Is the CCSD density matrix that of any state? Cyclopropanone (C₃H₄O) with C2–H1 at 1.6 Å, (8e, 7o)

The model geometry is C2v, with these bond lengths in Å: C1–O 1.19; C1–C2, C1–C3 1.46; C2–C3 1.54; C2–H1, C2–H2, C3–H3, C3–H4 1.08. Angle: H1–C2–C3 118°. Dihedrals: C1–C2–C3–H3 −108°, O–C1–C2–C3 180°. From there C2–H1 is set to 1.6 Å, the pieces moving rigidly. H is the Coulomb Hamiltonian of 8 electrons in the 7 natural orbitals of a singlet CASSCF/6-31G solution, with 11 inner orbitals kept full. This finite model is defined by its integrals in double precision, and its lower bounds say nothing about the continuum.

Orbitals (main atomic weights):
1: on O; O 2s 83%, C1 2p 9%
2: σ(C1–O); O 2p 67%, C1 2p 20%
3: π(C1–O); O 2p 52%, C1 2p 35%
4: σ(C2–H1); H1 1s 44%, C2 2p 35%
5: σ*(C2–H1); H1 1s 43%, C2 2p 23%, C1 2p 12%
6: π*(C1–O); C1 2p 46%, O 2p 24%
7: σ*(C1–O); C1 2s 29%, O 2p 23%, C1 2p 22%, non-valence 11%

The determinant Φ with occupations |2222000⟩ lies at −190.5468 hartree. E is H's lowest singlet eigenvalue, in millihartree (mEh) from there, and −E will be called the correlation energy. Which positivity conditions do the CCSD moments break, and does that take the CCSD energy below E?

Energy bounds are rounded outwards (lower ones down, upper ones up), and the Hartree–Fock, MP2, CCSD and CCSD(T) energies towards E. The bounds' gaps, and the percentages that follow, come from the printed numbers.

⟨H⟩ is linear in the one- and two-electron density matrices (the moments), so its minimum under conditions that every state obeys is a lower bound, here certified in interval arithmetic. The minimizing moments are called the optimum. With annihilators a, occupations n = a†a and their total N, ⟨B†B⟩ ≥ 0 for any linear combination B of monomials aa (D), a†a† (Q) or a†a (G). For aaa (T1) or a†aa (T2), the three-electron terms cancel in ⟨B†B + BB†⟩ ≥ 0. The moments are spin-invariant, and obey the sum rules ⟨X(N − 8)⟩ = ⟨XS_z⟩ = 0 for X = 1 or a†a.

Full CI (490 singlet functions) gives a state Ψ with the leading weights |2222000⟩ 0.917, |2220200⟩ 0.024, |2211110⟩ 0.010, |2202020⟩ 0.0092, |2112011⟩ 0.0067, |2220110⟩ 0.0062. Ψ proves E ≤ −113.501 and is numerically exact, so a lower bound's gap to that is its own slack. MP2, CCSD (iterated from the CISD amplitudes) and CCSD(T) are floating-point values for the same H, on the restricted Hartree–Fock solution that Φ relaxes to. Its HOMO–LUMO gap is 0.67 hartree. In mEh from Φ, it lies at −0.401, MP2 at −85.468, CCSD at −112.784 and CCSD(T) at −113.153.

The CCSD moments are symmetrized matrix elements between its left (Λ) and right states. They obey the sum rules and give its energy, but since the two states differ, squares need not be positive. Like the optima, they are uncertified. In this selection, n with no arrow counts both spins, and S is an orbital's spin.
rounded mean of | Ψ | CCSD | DQG+T1+T2 | DQG
n₁ | 1.998 | 1.998 | 1.998 | 1.997
n₂ | 1.979 | 1.980 | 1.979 | 1.977
n₃ | 1.936 | 1.937 | 1.936 | 1.932
n₄ | 1.916 | 1.917 | 1.916 | 1.913
n₅ | 0.088 | 0.087 | 0.088 | 0.094
n₆ | 0.062 | 0.061 | 0.062 | 0.065
n₇ | 0.021 | 0.021 | 0.022 | 0.022
a†₅↑a†₅↓a₄↓a₄↑ | −0.153 | −0.152 | −0.153 | −0.164
a†₆↑a†₆↓a₃↓a₃↑ | −0.097 | −0.098 | −0.097 | −0.107
a†₇↑a†₇↓a₂↓a₂↑ | −0.064 | −0.064 | −0.065 | −0.067
S₅·S₆ | −0.017 | −0.018 | −0.017 | −0.015
S₃·S₄ | −0.010 | −0.010 | −0.010 | −0.008

An eigenvalue is the least value of a condition's mean square over B with coefficients of norm 1. For the CCSD moments:
condition | eigenvalue | its operator B
D | −0.00013 | 0.85 a₆↓a₆↑ − 0.35 a₆↓a₅↑ + 0.35 a₆↑a₅↓ + 0.10 a₄↓a₄↑ + …
Q | −0.00009 | 0.92 a†₃↑a†₃↓ − 0.24 a†₂↑a†₂↓ − 0.20 a†₃↑a†₄↓ + 0.20 a†₃↓a†₄↑ + …
G | −0.00010 | 0.79 a†₄↑a₆↓ + 0.37 a†₃↑a₅↓ − 0.29 a†₄↑a₅↓ + 0.27 a†₂↑a₇↓ + 0.22 a†₃↑a₆↓ + …
T1 | −0.00007 | 0.81 a₆↓a₆↑a₁↑ − 0.41 a₇↓a₇↑a₁↑ − 0.27 a₆↑a₅↓a₁↑ + 0.25 a₆↓a₅↑a₁↑ + 0.13 a₆↓a₆↑a₂↑ + …
T2 | −0.00051 | 0.37 n₆↓a₅↑ + 0.31 n₅↓a₅↑ − 0.22 a†₂↑a₇↑a₃↑ + 0.22 n₆↑a₅↑ − 0.21 n₃↑a₆↑ + …

CCSD violates D, for example on orbitals 3 [π(C1–O)], 4 [σ(C2–H1)], 5 [σ*(C2–H1)] and 6 [π*(C1–O)]. Take B₁ = a₄↑a₃↑ and B₂ = a₆↑a₅↑.
rounded mean of | Ψ | CCSD
B₁†B₁ = n₃↑n₄↑ | 0.927273 | 0.926876
B₂†B₂ = n₅↑n₆↑ | 0.001431 | 0.000075
B₁†B₂ = a†₃↑a†₄↑a₆↑a₅↑ | −0.008794 | −0.008600
In the last column the cross term's size exceeds the Cauchy–Schwarz limit √(0.926876×0.000075) = 0.008338. For B = B₁ + 94B₂, ⟨B†B⟩ = 0.926876 + 8836×0.000075 − 188×0.008600 = −0.027224, against 11.918317 in Ψ.

CCSD violates Q, for example on orbitals 2 [σ(C1–O)], 3 [π(C1–O)] and 7 [σ*(C1–O)]. Take B₁ = a†₇↑a†₇↓, B₂ = a†₃↑a†₃↓ and B₃ = a†₂↑a†₂↓.
rounded mean of | Ψ | CCSD
B₁†B₁ = (1−n₇↑)(1−n₇↓) = 1 − n₇↑ − n₇↓ + n₇↑n₇↓ | 0.98328 | 0.98370
B₂†B₂ = (1−n₃↑)(1−n₃↓) = 1 − n₃↑ − n₃↓ + n₃↑n₃↓ | 0.02021 | 0.01953
B₃†B₃ = (1−n₂↑)(1−n₂↓) = 1 − n₂↑ − n₂↓ + n₂↑n₂↓ | 0.00453 | 0.00429
B₁†B₂ = a₇↓a₇↑a†₃↑a†₃↓ = a†₃↑a†₃↓a₇↓a₇↑ | −0.01199 | −0.01211
B₁†B₃ = a₇↓a₇↑a†₂↑a†₂↓ = a†₂↑a†₂↓a₇↓a₇↑ | −0.06403 | −0.06351
B₂†B₃ = a₃↓a₃↑a†₂↑a†₂↓ = a†₂↑a†₂↓a₃↓a₃↑ | 0.00292 | 0.00296
For B = B₁ − 2B₂ + 16B₃, the last column gives ⟨B†B⟩ = 0.98370 + 4×0.01953 + 256×0.00429 + 4×0.01211 − 32×0.06351 − 64×0.00296 = −0.01326, against 0.03592 in Ψ.

CCSD violates G, for example on orbitals 2 [σ(C1–O)], 3 [π(C1–O)], 6 [π*(C1–O)] and 7 [σ*(C1–O)]. Take B₁ = a†₇↑a₂↓, B₂ = a†₃↑a₆↓ and B₃ = a†₂↑a₇↓.
rounded mean of | Ψ | CCSD
B₁†B₁ = n₂↓(1−n₇↑) = n₂↓ − n₂↓n₇↑ | 0.983428 | 0.983865
B₂†B₂ = (1−n₃↑)n₆↓ = n₆↓ − n₃↑n₆↓ | 0.017631 | 0.016978
B₃†B₃ = (1−n₂↑)n₇↓ = n₇↓ − n₂↑n₇↓ | 0.004664 | 0.004441
B₁†B₂ = a†₂↓a₇↑a†₃↑a₆↓ = −a†₂↓a†₃↑a₇↑a₆↓ | −0.015441 | −0.015553
B₁†B₃ = a†₂↓a₇↑a†₂↑a₇↓ = −a†₂↑a†₂↓a₇↓a₇↑ | 0.064025 | 0.063513
B₂†B₃ = a†₆↓a₃↑a†₂↑a₇↓ = −a†₂↑a†₆↓a₇↓a₃↑ | −0.003395 | −0.003480
For B = B₁ − 2B₂ − 16B₃, the last column gives ⟨B†B⟩ = 0.983865 + 4×0.016978 + 256×0.004441 + 4×0.015553 − 32×0.063513 − 64×0.003480 = −0.004251, against 0.043620 in Ψ.

CCSD violates T1, for example on orbitals 1 [on O], 2 [σ(C1–O)], 3 [π(C1–O)], 4 [σ(C2–H1)], 5 [σ*(C2–H1)], 6 [π*(C1–O)] and 7 [σ*(C1–O)]. Take B₁ = a₃↑a₂↑a₁↑, B₂ = a₄↑a₂↑a₁↑, B₃ = a₇↑a₆↑a₁↑ and B₄ = a₇↑a₅↑a₁↑ (braces are anticommutators).
rounded mean of | Ψ | CCSD
{B₁†, B₁} = n₁↑n₂↑n₃↑ + (1−n₁↑)(1−n₂↑)(1−n₃↑) = 1 − n₁↑ − n₂↑ − n₃↑ + n₁↑n₂↑ + n₁↑n₃↑ + n₂↑n₃↑ | 0.958243 | 0.958653
{B₂†, B₂} = n₁↑n₂↑n₄↑ + (1−n₁↑)(1−n₂↑)(1−n₄↑) | 0.947285 | 0.947611
{B₃†, B₃} = n₁↑n₆↑n₇↑ + (1−n₁↑)(1−n₆↑)(1−n₇↑) | 0.001868 | 0.001440
{B₄†, B₄} = n₁↑n₅↑n₇↑ + (1−n₁↑)(1−n₅↑)(1−n₇↑) | 0.001499 | 0.000990
{B₁†, B₂} = [n₁↑n₂↑ − (1−n₁↑)(1−n₂↑)]a†₃↑a₄↑ = −(1 − n₁↑ − n₂↑)a†₃↑a₄↑ | 0.000654 | 0.000907
{B₁†, B₃} = [n₁↑ + (1−n₁↑)]a†₂↑a†₃↑a₇↑a₆↑ = a†₂↑a†₃↑a₇↑a₆↑ | −0.031873 | −0.031176
{B₁†, B₄} = [n₁↑ + (1−n₁↑)]a†₂↑a†₃↑a₇↑a₅↑ = a†₂↑a†₃↑a₇↑a₅↑ | −0.021520 | −0.020959
{B₂†, B₃} = [n₁↑ + (1−n₁↑)]a†₂↑a†₄↑a₇↑a₆↑ = a†₂↑a†₄↑a₇↑a₆↑ | −0.015164 | −0.014775
{B₂†, B₄} = [n₁↑ + (1−n₁↑)]a†₂↑a†₄↑a₇↑a₅↑ = a†₂↑a†₄↑a₇↑a₅↑ | −0.006399 | −0.006167
{B₃†, B₄} = [n₁↑n₇↑ − (1−n₁↑)(1−n₇↑)]a†₆↑a₅↑ = −(1 − n₁↑ − n₇↑)a†₆↑a₅↑ | 0.000487 | 0.000438
For B = 2B₁ + B₂ + 43B₃ + 28B₄, the last column gives ⟨B†B + BB†⟩ = 4×0.958653 + 0.947611 + 1849×0.001440 + 784×0.000990 + 4×0.000907 − 172×0.031176 − 112×0.020959 − 86×0.014775 − 56×0.006167 + 2408×0.000438 = −0.046407, against 1.029873 in Ψ.

The lower bounds L are:
conditions | L | gap over −E | seconds
DQ | −359.412 | 217% | 0.3
DQG | −117.303 | 3.3% | 0.7
DQG+T1 | −115.007 | 1.3% | 1.0
DQG+T1+T2 | −113.608 | 0.094% | 8.7
Each comes with an identity ⟨H⟩ − L = a sum of squares, which holds for any moments that obey the sum rules. Split by condition, the certificates found give, in mEh:
certificate | moments | D | Q | G | T1 | T2 | rounding | ⟨H⟩ − L
DQ | Ψ | 92.244 | 153.666 | – | – | – | 0.001 | 245.911
DQ | CCSD | 91.586 | 155.042 | – | – | – | 0.000 | 246.628
DQG | Ψ | 0.382 | 0.535 | 2.884 | – | – | 0.001 | 3.802
DQG | CCSD | 0.375 | 0.627 | 3.516 | – | – | 0.001 | 4.519
DQG+T1 | Ψ | 0.030 | 0.080 | 0.901 | 0.495 | – | 0.000 | 1.506
DQG+T1 | CCSD | 0.031 | 0.133 | 1.702 | 0.358 | – | −0.001 | 2.223
DQG+T1+T2 | Ψ | 0.000 | 0.001 | 0.014 | 0.005 | 0.085 | 0.002 | 0.107
DQG+T1+T2 | CCSD | 0.002 | 0.030 | 0.042 | 0.016 | 0.735 | −0.001 | 0.824

CCSD is at least 0.717 mEh above E (about 0.63% of −E), although no state has its moments. CCSD(T) is at least 0.348 mEh above E (about 0.31% of −E). MP2 is at least 28.033 mEh above E (about 25% of −E).